Delsarte–Yudin and Cohn–Woo three-point bounds for 51 particles on the sphere S⁶ with the Coulomb repulsion 1/r

N = 51 classical particles lie on the unit sphere in ℝ⁷, and r is the chord between two. The energy E sums 1/r over all 1275 pairs, and E₀ is its minimum.

Bounds are rounded outwards (lower ones down, upper ones up). The percentages that pairs and triples leave or close come from the printed bounds, and shares of the slack are rounded so that they add up.

With t = x·y = 1 − r²/2, a pair has f(t) = 1/(2 − 2t)^(1/2). The zonal polynomials of S⁶ are P₁ = t, P₂ = (7t² − 1)/6, P₃ = (3t³ − t)/2, P₄ = (33t⁴ − 18t² + 1)/16, P₅ = (143t⁵ − 110t³ + 15t)/48, … By the addition theorem, each structure factor S_k = 1 + (2/51) Σ_pairs P_k(t) is a sum of squares. For h = Σ c_k P_k,
E = 1300.5 c₀ − 25.5 h(1) + Σ_pairs (f − h) + 25.5 Σ_(k≥1) c_k S_k,
so E₀ ≥ 1300.5 c₀ − 25.5 h(1) if h ≤ f and c₁, c₂, … ≥ 0.

Where should h touch f? The uniform moments are ⟨t^j⟩ = 0, 1/7, 0, 1/21, 0, … If S₁ to S_m vanished, a particle's 50 partners would have Σ t^j = 51⟨t^j⟩ − 1 = −1, 44/7, −1, 10/7, −1, … up to j = m. Rule m, the Gauss or Radau quadrature for these sums, puts w partners at each root t of a polynomial. As f's derivatives are nonnegative, its Hermite interpolant there is an h ≤ f. Each has c_k ≥ 0, and proves E₀ ≥ 25.5 Σ w f. The last column is the rule's own 1 + Σ w P_(m+1)(t), which no real configuration can make negative. All entries are calculated from the unrounded t and w.
m | polynomial | t (w) | f(t) | lower bound | S_(m+1)
1 | 50t + 1 | −0.020 (50) | 0.7001 | 892.6 | −7.3
2 | (t + 1)(343t − 37) | −1 (5.77), 0.108 (44.23) | 0.5000, 0.7486 | 917.9 | −7.1
3 | 301t² + 42t − 37 | −0.427 (21.52), 0.288 (28.48) | 0.5919, 0.8378 | 933.27 | −1.1
4 | (t + 1)(333t² + 10t − 37) | −1 (0.82), −0.349 (23.76), 0.319 (25.42) | 0.5000, 0.6089, 0.8566 | 934.675 | 0.43
At m = 5, 48t³ + 63t² − 2t − 7 has a root outside (−1, 1). Rule 4 has S₆ = 3.5, S₇ = −0.012, S₈ = 0.86, S₉ = 0.29, S₁₀ = 2.1. Imposing S_k ≥ 0 up to k = 18 gives 934.676.

For an explicit h of degree 4, round the nodes to −1, −0.3, −0.3, 0.3, 0.3 (doubled where h is tangent). Calculated unrounded and shown to 6 decimals, f's divided differences are
order 0: 0.5, 0.620174, 0.620174, 0.845154, 0.845154
order 1: 0.171677, 0.238528, 0.374968, 0.603682
order 2: 0.095502, 0.227399, 0.38119
order 3: 0.101459, 0.256319
order 4: 0.119123
h = 0.5 + 0.171677(t + 1) + 0.095502(t + 1)(t + 0.3) + 0.101459(t + 1)(t + 0.3)² + 0.119123(t + 1)(t + 0.3)²(t − 0.3)
= 0.706242 + 0.351899t + 0.282852t² + 0.256319t³ + 0.119123t⁴
= 0.752322 + 0.437338 P₁ + 0.298139 P₂ + 0.170879 P₃ + 0.057757 P₄.
Here f − h = (t + 1)(t + 0.3)²(t − 0.3)² f⁽⁵⁾(ξ)/120 ≥ 0, h(1) = 1.716435 and E₀ ≥ 934.62.

Could real particles follow rule 4? Call its shells A, B, C. The polynomials ℓ_a = Σ ℓ_ak P_k that are 1 on shell a and 0 on the others are 0.037 + 0.035 P₁ + 0.998 P₂, 0.4045 − 1.5676 P₁ − 1.972 P₂, 0.5586 + 1.5326 P₁ + 0.974 P₂. Sums of their products would be uniform averages, so a pair in shell c, at t, would carry 51 Σ ℓ_ak ℓ_bk P_k(t)/n_k − ℓ_a(1)δ_bc − ℓ_b(1)δ_ac triangles with the other sides a and b, where n_k = 1, 7, 27 counts harmonics. The table uses the unrounded t and ℓ, and takes each triangle on one of its sides.
ab on c | Gram determinant | count
AA on A | −4 | −0.198
AB on A | −1.819 | 0.579
AC on A | −0.464 | −0.566
BB on A | −0.486 | −2.214
BC on A | −0.001 | 25.398
CC on A | −0.406 | 0.591
BB on B | 0.55 | 8.188
BC on B | 0.733 | 14.65
CC on B | 0.605 | 9.901
CC on C | 0.76 | 15.149
The count is negative for AA on A, AC on A and BB on A. The count is positive, although a negative determinant forbids the triangle, for AB on A, BC on A and CC on A.

For three distinct particles x, y, z let u = x·y, v = x·z, p = y·z − uv and q = (1 − u²)(1 − v²). The zonal polynomials of the azimuths about x become Q₀ = 1, Q₁ = p, Q₂ = (6p² − q)/5, Q₃ = (8p³ − 3pq)/5, Q₄ = (80p⁴ − 48p²q + 3q²)/35, Q₅ = (24p⁵ − 20p³q + 3pq²)/7, … Averaged over triples, M_k[i, j] = 49⟨u^i v^j Q_k⟩ + ⟨u^(i+j) (1 − u²)^k⟩ is positive semidefinite, by the same addition theorem, and the Gram determinant requires q ≥ p². A semidefinite program adds this up to total degree D, and interval arithmetic verifies its bound.
D | moments | nearest shells t (w) with w > 0.06, uncertified | lower bound | seconds
8 | 40 | −1 (0.6), −0.91 (0.3), −0.35 (23.7), 0.32 (25.3) | 934.728 | 0.4
10 | 66 | −1 (0.6), −0.87 (0.4), −0.35 (21.6), −0.22 (2.3), 0.32 (25.1) | 934.788 | 0.9
12 | 101 | …, −0.74 (0.3), −0.54 (1.7), −0.33 (22.2), 0.16 (0.9), 0.33 (24.3) | 934.821 | 3.7
14 | 146 | …, −0.61 (1.1), −0.34 (22.3), −0.15 (0.7), 0.16 (1.3), 0.33 (23.9) | 934.845 | 11
16 | 203 | …, −0.43 (1.3), −0.33 (21.7), 0.1 (0.2), 0.24 (2.5), 0.33 (22.5) | 934.849 | 9.7

The best of 1000 numerical descents has, numerically, 8 kinds of site, with t from −0.994 to 0.437. Its verified energy gives 934.849 ≤ E₀ ≤ 935.115. Random positions average 971.43, so the correlation energy (the amount that the upper bound saves) is 36.32. Pairs alone leave 1.2% of the correlation energy. Triples close 11.8% of that at D = 8, 25.5% at D = 10, 33.0% at D = 12, 38.5% at D = 14 and 39.4% at D = 16, leaving 0.73%.

At D = 10 the gain over pairs (uncertified) falls to 87% without M₀, 17% without M₁, 42% without M₂ and 29% without M₃. It stays above 95% without any one of q ≥ p², M₄ and M₅. At D = 16, S₁ to S₈ are 0, 0.00045, 0, 0.050, 0.49, 3.2, 0.21, 0.82 in the relaxed optimum (where 0 means under 10⁻⁴) and 3.8×10⁻⁶, 0.0023, 0.022, 0.13, 0.37, 3.3, 0.20, 0.84 in the trial. On the trial, the certificate's slack comes from M₃ (29%), M₂ (21%), penalized triangles (19%), M₀ (15%), M₁ (10%), M₄ (6%) and smaller terms (under 1%). No pair's slack can exceed the gap, so interval bounds on it show that a ground state has every r ≥ 0.34.